A donor with three different masses

The masses along x, y and z are 1, 1.25 and 2.5. In effective atomic units H = ½p_x² + 0.4p_y² + 0.2p_z² − 1/r. Enclose E, the second level with even parity under x → −x, odd parity under y → −y and even parity under z → −z, in the 3D continuum.

Bounds are rounded outwards (lower ones down, upper ones up). Gaps and percentages come from the printed numbers.

Lowering every inverse mass to 0.4 leaves a Coulomb level with n = 3, so E ≥ −1/(2·0.4·3²) ≥ −0.13889.

To prove E ≥ ε, show that H − ε has at most one negative eigenvalue. For a share t of the kinetic energy, write H − ε = [t(p² + λ²)/2 − 1/r] + W. The bracket is diagonal in the Sturmians, which are Coulomb functions with the common exponent λ and ⟨1/r⟩ = 1. Its entries are tλn − 1, with n = radial nodes + ℓ + 1, so only the first few are negative. W is a sum of squares ‖Xψ‖². Projecting each Xψ on a few Sturmians can only lower it, and leaves a finite matrix (Bazley–Fox).

Take t = 0.4, λ = 0.64 and ε = −0.08193, so that W = 0.3p_x² + 0.2p_y² + 0.00001. Drop the last term, which is positive. Let c₁ to c₈ be ψ's coefficients on (nℓ, abs(m)) = (2p, 1), (3p, 1), (4p, 1), (4f, 3), (4f, 1), (5p, 1), (5f, 3), (5f, 1). The bracket is nonnegative on all others, and on these it gives
  −0.488c₁² − 0.232c₂² + 0.024c₃² + 0.024c₄² + 0.024c₅² + 0.28c₆² + 0.28c₇² + 0.28c₈².
Projected on n ≤ 4, the term in p_x² adds
  0.073143(c₁ + (3/8)c₂ − (√10/10)c₃ − (3/2)c₄ + (√15/10)c₅ − (3√5/40)c₆ − (3√2/8)c₇ + (√30/40)c₈)²
  + 0.072000(c₂ − (√5/5)c₆ − √2 c₇ + (√30/15)c₈)².
The term in p_y² adds
  0.15035(c₁ + (33/74)c₂ − (8√10/185)c₃ + (18/37)c₄ + 0.37683c₅ − (6√5/185)c₆ + (9√2/74)c₇ + (9√30/370)c₈)²
  + 0.17124(c₂ + (7√10/55)c₃ − (1/33)c₄ − (√15/165)c₅ − (4√5/55)c₆ + (3√2/11)c₇ + (3√30/55)c₈)²
  + 0.14662(c₃ − (√10/42)c₄ − (√6/42)c₅ + (√2/2)c₆ − (2√5/21)c₇ − (2√3/21)c₈)²
  + 0.073143(c₄ + (√2/4)c₇)²
  + 0.073143(c₅ + (√2/4)c₈)²
  + 0.064000(c₆)²
  + 0.064000(c₇)²
  + 0.064000(c₈)².
The sum has the diagonal −0.265, 0.0514, 0.208, 0.298, 0.130, 0.439, 0.554, 0.386. Eliminating c₈ down to c₁ gives the pivots 0.386, 0.554, 0.434, 0.126, 0.280, 0.182, −0.011, 0.225. With only one negative pivot, E ≥ −0.08193.

Now every square is projected on n ≤ N + 1 and ℓ ≤ max ℓ + 1. The upper bound is Rayleigh–Ritz's on n ≤ N, with its own λ, and both are checked in interval arithmetic.
N | max ℓ | functions | λ | t | lower | upper | gap/binding | seconds, given λ
3 | 2 | 2 | 0.65 | 0.38 | −0.0819 | −0.0730 | 0.12 | 0.08
4 | 3 | 5 | 0.6 | 0.39 | −0.0797 | −0.0739 | 0.076 | 0.08
6 | 5 | 14 | 0.6 | 0.39 | −0.07685 | −0.07617 | 0.0089 | 0.09
8 | 7 | 30 | 0.8 | 0.23 | −0.076468 | −0.076360 | 0.0014 | 0.09
11 | 10 | 70 | 1 | 0.15 | −0.0764003 | −0.07639100 | 1.2e-4 | 0.1
15 | 11 | 154 | 1 | 0.15 | −0.0763931 | −0.07639184 | 1.6e-5 | 0.2
21 | 13 | 336 | 1.2 | 0.1 | −0.07639210 | −0.076391980 | 1.6e-6 | 0.4
29 | 16 | 672 | 1.5 | 0.067 | −0.0763919970 | −0.0763919878 | 1.2e-7 | 2
The binding energy obeys 0.0763919878 ≤ −E ≤ 0.0763919970, and relative gaps use its lower end. The earlier lower bounds fall short of the best upper one by 82% (heaviest mass) and 7.2% (the worked projection).

At N = 15 and ε = −0.0763931, W = 0.425p_x² + 0.325p_y² + 0.125p_z² + 0.0013931. Without the term in p_x², the bound is −0.114; without p_y², the bound is −0.21; without p_z², the bound is −0.097.

Keeping only the lowest angular momenta, at N = 15 and the same λ, with t searched afresh:
max ℓ | its weight in ψ at N = 29 (uncertified) | lower | upper
1 | 0.9613 | −0.094 | −0.0730
3 | 0.0365 | −0.07700 | −0.07607
5 | 0.0021 | −0.076412 | −0.076373
7 | 9.3e-5 | −0.0763938 | −0.0763909
9 | 3.5e-6 | −0.0763932 | −0.07639180

The best Ritz function's moments (uncertified) are ⟨1/r⟩ ≈ 0.153, ⟨x²⟩ ≈ 19.9, ⟨y²⟩ ≈ 55.5, ⟨z²⟩ ≈ 18.1, ⟨p_x²⟩ ≈ 0.0310, ⟨p_y²⟩ ≈ 0.112 and ⟨p_z²⟩ ≈ 0.0806.

Other levels, bounded the same way:
sector | level | lower | upper | level − E ≥ | ≤
even in x, even in y, even in z | 1 | −0.715848 | −0.715748 | −0.639457 | −0.639356
even in x, even in y, odd in z | 1 | −0.219996 | −0.219994 | −0.143605 | −0.143602
even in x, odd in y, odd in z | 1 | −0.088051 | −0.088045 | −0.011660 | −0.011653
even in x, odd in y, even in z | 1 | −0.168795 | −0.168793 | −0.092404 | −0.092401

Varying the mass along z:
mass along z | binding at least | at most
0.75 | 0.059859 | 0.059861
1.75 | 0.071001 | 0.071003
2.5 | 0.076391 | 0.076392
3.5 | 0.082225 | 0.082228